Error bounds on the electric field gradient at N7 in 3-nitroaniline

3-Nitroaniline, C₆H₆N₂O₂, has the SMILES Nc1cccc([N+](=O)[O-])c1, whose order numbers its heavy atoms. It is held planar, with these (y, z) in Å: N1 (1.57, 2.09), C2 (0.59, 1.13), C3 (−0.78, 1.48), C4 (−1.77, 0.50), C5 (−1.44, −0.86), C6 (−0.08, −1.19), N7 (0.30, −2.61), O8 (1.50, −2.88), O9 (−0.60, −3.45), C10 (0.93, −0.24), H on N1 (2.54, 1.85), H on N1 (1.33, 3.07). The other hydrogens lie on the outer bisectors, with C–H = 1.09 Å. Ĥ is the Coulomb Hamiltonian of 8 of its 12 valence π electrons (64 electrons in all are frozen) in 8 orbitals: π₃² π₄² π₅² π₆² of Hartree–Fock (RHF) in 6-31G, and the 4 virtual π combinations closest to the STO-3G space. Its rounded integrals define a finite-basis problem, not the continuum one. Energies are in mEh, with totals counted from E(RHF) = −488.983 Eh. The Fock levels are π₃ −475 (41% on N1), π₄ −439 (51% on O9), π₅ −376 (27% each on C3 and C4), π₆ −312 (25% each on C5 and N1), π₇ 92 (31% on N7), π₈ 212 (33% on C4), π₉ 230 (25% on C6) and π₁₀ 431 (18% on C2). Percentages are uncertified weights of orbitals on atoms and, below, of vectors in excitations i → a of the RHF determinant (only the largest are listed).

ψ is the lowest of 1764 ¹A′ states (in Cs), and A is the electric field gradient at N7, Σq(3x² − r²)/r⁵ over all other charges q, about that nucleus (in a.u.). Operators are projected on these states. Enclose ⟨A⟩ in ψ from the means E, a and standard deviations σ, Δ of Ĥ, A in trial states φ: Ritz vectors in the Hartree–Fock determinant's Krylov spaces. A sharp floor under the second level may be used. Bounds are rounded outwards. Widths are taken from the printed bounds; other table entries, intermediate steps and diagnostics use unrounded values.

As an exception, ratios quoted in the text come from the printed numbers. Bounds on sin θ are rounded up, and the worst-case cos θ down.

The one-electron matrix of A has the rounded eigenvalues −1.642, 0.001, 0.002, 0.003, 0.007 (×2), 0.021, 0.035, and the nuclei and frozen electrons add 0.528. Filling the unrounded ones from either end with 4 pairs gives A₋ = −2.75 ≤ A ≤ A₊ = 0.67. Shell by shell, RHF gives 0.52813 (nuclei and frozen electrons) − 2×0.00050 (π₃) + 2×0.03487 (π₄) + 2×0.00717 (π₅) + 2×0.00425 (π₆) ≈ 0.6197. The determinant's Δ² = 2×0.0882² (π₃ → π₇) + 2×0.0567² (π₃ → π₉) + 2×0.0234² (π₅ → π₇) + 2×0.0199² (π₃ → π₁₀) + 2×0.0175² (π₃ → π₈) + … ≈ 0.159², and its σ² = 250² is 24% π₄² → π₇², 10% π₄² → π₇ π₉ and 7.7% π₅ π₆ → π₈ π₉. The second ¹A′ level (48% π₆ → π₇), rounded down, is β = 150. A verified Cholesky factorization of Ĥ − β plus a rank-one term proves that only ψ lies below it (this step needs the whole matrix, and is not timed below).

Write ψ = φ cos θ + χ sin θ, with χ ⊥ φ. Any admixture of levels above β adds to the spread of φ's energy, so (Temple, Eckart) tan θ ≤ σ/(β − E), which for Krylov 2 is 114.5/(150 + 72.7): at worst, sin θ = 0.4573 and cos θ = 0.8893. If B ⪰ 0 has mean b in φ, Cauchy–Schwarz gives ⟨B⟩ ≥ ⟨ψ|B|φ⟩²/b ≥ (b cos θ − Δ sin θ)²/b for a positive bracket (Weinhold). Here a = 0.523 and Δ = 0.5741. For B = A + 2.75 the bracket is 3.273×0.8893 − 0.5741×0.4573 = 2.648, so ⟨A⟩ ≥ −2.75 + 2.648²/3.273 ≈ −0.61. For B = 0.67 − A the bracket is 0.147×0.8893 − 0.5741×0.4573 = −0.132, which adds nothing to A₊.

The same steps for each trial state, with the milliseconds taken to find it, give:
φ | dimension | ms | E | σ | a | Δ | sin θ ≤ | lower | upper
RHF | 1 | <0.1 | 0.0 | 250 | 0.620 | 0.159 | 0.858 | −2.00 | A₊
Krylov 2 | 2 | 4 | −72.7 | 115 | 0.523 | 0.574 | 0.458 | −0.61 | A₊
Krylov 4 | 4 | 7 | −84.9 | 26.9 | 0.446 | 0.736 | 0.114 | 0.24 | 0.59
Krylov 6 | 6 | 9 | −85.5 | 9.60 | 0.442 | 0.739 | 0.0408 | 0.37 | 0.50
Krylov 8 | 8 | 12 | −85.6 | 3.28 | 0.441 | 0.737 | 0.0140 | 0.420 | 0.462
Krylov 12 | 12 | 16 | −85.6 | 0.356 | 0.4392 | 0.741 | 0.00152 | 0.4369 | 0.4415
Krylov 16 | 16 | 21 | −85.6 | 0.0566 | 0.43924 | 0.740 | 0.000241 | 0.43888 | 0.43960

The RHF value, 0.6197201, is first excluded by Krylov 4, and Krylov 16 proves that correlation in this space lowers ⟨A⟩ by 0.18012 to 0.18085 a.u. ⟨A⟩ is positive, as Krylov 4 is the first to prove. The width at Krylov 16 is 0.40% of 0.181, the distance from RHF's 0.620 to the uncertified true 0.439.

Diagonalization (uncertified) gives E₀ = −85.60 and ⟨A⟩ = 0.439245, and locates the slack. For some of the trial states, the table compares the bound on sin θ that an exact E₀ would allow with the true value, and then shows what the error χ is made of and how much it changes ⟨A⟩:
φ | E − E₀ | Eckart's √((E − E₀)/(β − E₀)) | true sin θ | χ | unsigned cosine of χ and (A − a)φ | linear term, sin 2θ ⟨χ, Aφ⟩ | ⟨A⟩ − a
Krylov 2 | 13 | 0.24 | 0.13 | 55% doubles | 0.40 | −0.061 | −0.084
Krylov 4 | 0.74 | 0.057 | 0.038 | 64% singles | 0.10 | −0.0059 | −0.0072
Krylov 6 | 0.10 | 0.022 | 0.015 | 82% singles | 0.11 | −0.0024 | −0.0026
Krylov 8 | 0.011 | 0.0070 | 0.0048 | 54% singles | 0.30 | −0.0021 | −0.0021
Krylov 12 | 0.00012 | 0.00073 | 0.00052 | 66% singles | 0.072 | 5.6×10⁻⁵ | 5.5×10⁻⁵

At Krylov 4, the bound on sin θ is 3.0 times the truth: it allows for an error only 236 above E₀, while the root-mean-square excitation is 700. For Krylov 4, (A − a)φ is 83% doubles and χ mainly singles, and taking the two as parallel overstates the linear term 10-fold.

With Krylov 16's sin θ ≤ 0.000241, the same quantity at some other places is bounded too:
place | range | RHF | a | Δ | lower | upper
N1 | [−1.9, 1.41] | −1.2721 | −1.25645 | 0.864 | −1.25687 | −1.25603
O8 | [−2.41, 3.95] | 0.3851 | 0.4681 | 1.69 | 0.4673 | 0.4690
O9 | [−2.42, 3.97] | 0.3944 | 0.4763 | 1.70 | 0.4754 | 0.4771

This proves the order N1 < N7 < O8 < O9, whereas RHF puts N7 above O8.